The ground-state spin of Fe₈Ni₂ as a 10-site fragment of the face-centred cubic lattice

Sites 1, 9 are Ni²⁺ (s = 1); sites 2…8, 10 are Fe³⁺ (s = 5/2). H = Σ J Sᵢ·Sⱼ over 14 bonds (model values, cm⁻¹):
J = 30 on 2–4, 3–5, 4–6, 4–8, 5–7, 5–10
J = 10 on 1–4, 1–5, 2–8, 3–10, 4–9, 5–9, 6–8, 7–10
Without diagonalizing, which total spin from 0 to 22 has the least energy E(S)? M is the total Sᶻ.

Bounds are rounded outwards (lower ones down, upper ones up). Differences and the percentage come from the printed bounds.

Lieb–Mattis fails on the loop 2–4–8–2, with its 3 antiferromagnetic bonds. A best collinear state turns 4, 5 down and frustrates 2–8, 3–10, 6–8, 7–10, for an energy −1475 + 2×250 = −975 and |M| = 12.

S(A) sums the spins on the sites A, and a ⊗ b → c gives the sizes of two spins and of their sum. In a coupled state Sᵢ acts as gᵢS(A) (projection theorem), with g = 1 at first. Joining A to B adds the energy K times the product S(A)·S(B), where K = Σ J gᵢgⱼ over the bonds between them:
  Align S(1,9) to 2: g = 1/2.
  Align S(2,6,8) to 15/2: g = 1/3, inner bonds 2×10×6.25 = 125.
  Align S(3,7,10) to 15/2: g = 1/3, inner bonds 2×10×6.25 = 125.
  S(3,7,10) with S₅, 15/2 ⊗ 5/2 → 5: product (30 − 63.75 − 8.75)/2 = −21.25, K = 3×30×(1/3) = 30, energy −637.5; g scales by (63.75 − 21.25)/30 = 17/12 and −5/12.
  S(2,6,8) with S₄, 15/2 ⊗ 5/2 → 5: product (30 − 63.75 − 8.75)/2 = −21.25, K = 3×30×(1/3) = 30, energy −637.5; g scales by (63.75 − 21.25)/30 = 17/12 and −5/12.
  S(2,4,6,8) with S(3,5,7,10), 5 ⊗ 5 → 10: product (110 − 30 − 30)/2 = 25, K = 0, energy 0; g scales by 1/2 and 1/2.
  S(1,9) with S(2…8,10), 2 ⊗ 10 → 12: product (156 − 6 − 110)/2 = 20, K = 4×10×(−5/24)×(1/2) = −25/6, energy −250/3.
So min E ≤ 2×125 − 2×637.5 − 250/3 = −3325/3, with S = 12. A matrix-product state certifies E(12) ≤ −1115.2. Any sector with a lower bound above that is out.

Split H − (1525/8)M into solvable pieces, whose minima add up to a lower bound. M′ is a piece's own M:
  (5/2) S₂·S₈ − (25/2)M′ is least at 5/2 ⊗ 5/2 → 4: (5/2)×(5/4) − (25/2)×4 = −375/8; likewise S₃·S₁₀, S₆·S₈ and S₇·S₁₀
  (55/4) S₄·S(2,6,8) − (165/2)M′ is least at 5/2 ⊗ 15/2 → 5: (55/4)×(−85/4) − (165/2)×5 = −11275/16; likewise S₅·S(3,7,10)
  (25/4) S₄·S(1,2,6,9) − (275/8)M′ is least at 5/2 ⊗ 7 → 9/2: (25/4)×(−20) − (275/8)×(9/2) = −4475/16; likewise S₅·S(1,3,7,9)
  (15/4) S₄·S(1,2,6,8,9) − 30M′ is least at 5/2 ⊗ 19/2 → 7: (15/4)×(−105/4) − 30×7 = −4935/16; likewise S₅·S(1,3,7,9,10)
  (5/4) S₈·S(2,6) − (75/8)M′ is least at 5/2 ⊗ 5 → 13/2: (5/4)×5 − (75/8)×(13/2) = −875/16; likewise S₁₀·S(3,7)
  (25/8) S(2,4,8)² − (175/8)M′ is least at spin 5/2: (25/8)×(35/4) − (175/8)×(5/2) = −875/32; likewise S(3,5,10)², S(4,6,8)² and S(5,7,10)²
Bonds in several pieces get their full J: 25/4 + 15/4 = 10 on 1–4; 55/4 + 2×25/4 + 15/4 = 30 on 2–4, 4–8; 25/4 + 5/2 + 5/4 = 10 on 2–8 (and bonds equivalent by symmetry). The pieces' fields total 2×275/8 + 2×30 = 515/4 on 1, 9; 165/2 + 275/8 + 30 + 175/8 + 25/2 + 75/8 = 1525/8 on 2, 3, 6, 7; 165/2 + 275/8 + 30 + 2×175/8 = 1525/8 on 4, 5; 165/2 + 30 + 2×175/8 + 2×25/2 + 75/8 = 1525/8 on 8, 10. The field missing on single spins costs at most 2×(495/8)×1 = 495/4. Subtract the squares' s(s+1) terms, 2625/8. The sum is −4×375/8 − 2×11275/16 − 2×4475/16 − 2×4935/16 − 2×875/16 − 4×875/32 − 495/4 − 2625/8 = −13775/4, so at M = S, E(S) ≥ −13775/4 + (1525/8)S. That reaches −1115.2 at S ≈ 12.22, and excludes S ≥ 13.

A moment bound minimizes ⟨H⟩ requiring only ⟨O†O⟩ ≥ 0 for spin polynomials O of a given degree (at degree 3, scalars and vectors on connected sites), and that S² acts as S(S+1) in the moments used. Optimality adds two facts about a sector's lowest state: ⟨[H, Sᵢ·Sⱼ×Sₖ]⟩ = 0, and ⟨[O, [H, O]]⟩ ≥ 0 for O = Σ c Sᵢ·Sⱼ. Certified bounds on E(S) (costs are for S = 12), with a dash where one wasn't run:
S | multiplets | degree 1 (14 moments, <0.1 s) ≥ | degree 2 (209, 0.1 s) ≥ | + optimality (209, 0.2 s) ≥ | + degree 3 (661, 0.5 s) ≥ | trial ≤
0 | 22,266 | −1225.1 | −1027.6 | – | – | –
1 | 64,441 | −1230.1 | −1031.9 | – | – | –
2 | 99,945 | −1240.1 | −1040.5 | – | – | –
3 | 125,559 | −1254.0 | −1049.9 | – | – | –
4 | 139,609 | −1268.3 | −1059.2 | – | – | –
5 | 142,101 | −1282.5 | −1068.5 | – | – | –
6 | 134,541 | −1296.7 | −1077.8 | – | – | –
7 | 119,496 | −1310.9 | −1087.1 | – | – | –
8 | 100,008 | −1325.1 | −1096.4 | – | – | –
9 | 79,029 | −1339.2 | −1105.6 | – | – | –
10 | 58,989 | −1353.4 | −1113.8 | – | – | −1113.6
11 | 41,553 | −1367.5 | −1117.2 | −1117.2 | −1114.6 | −1114.4
12 | 27,567 | −1380.6 | −1115.4 | −1115.4 | −1115.3 | −1115.2
13 | 17,165 | −1389.0 | −922.6 | −922.4 | −920.7 | −915.7
The spins not listed are already excluded.

Degree 1 removes none; degree 2 removes S = 0 to 10; optimality removes none; degree 3 removes S = 11. E(12) is enclosed to 0.1 cm⁻¹ (0.0090% of 1115.2). So the ground state has S = 12, as the collinear state suggests. The lowest level of another spin lies between −1114.6 + 1115.2 = 0.6 and −1114.4 + 1115.3 = 0.9 cm⁻¹ higher.

Uncertified mean ⟨Sᶻᵢ⟩ at M = S = 12 in the last relaxation (trial state in brackets): 0.99 (0.99) on {1,9}, 2.39 (2.39) on {2,3,6,7}, −2.16 (−2.16) on {4,5}, 2.39 (2.39) on {8,10}.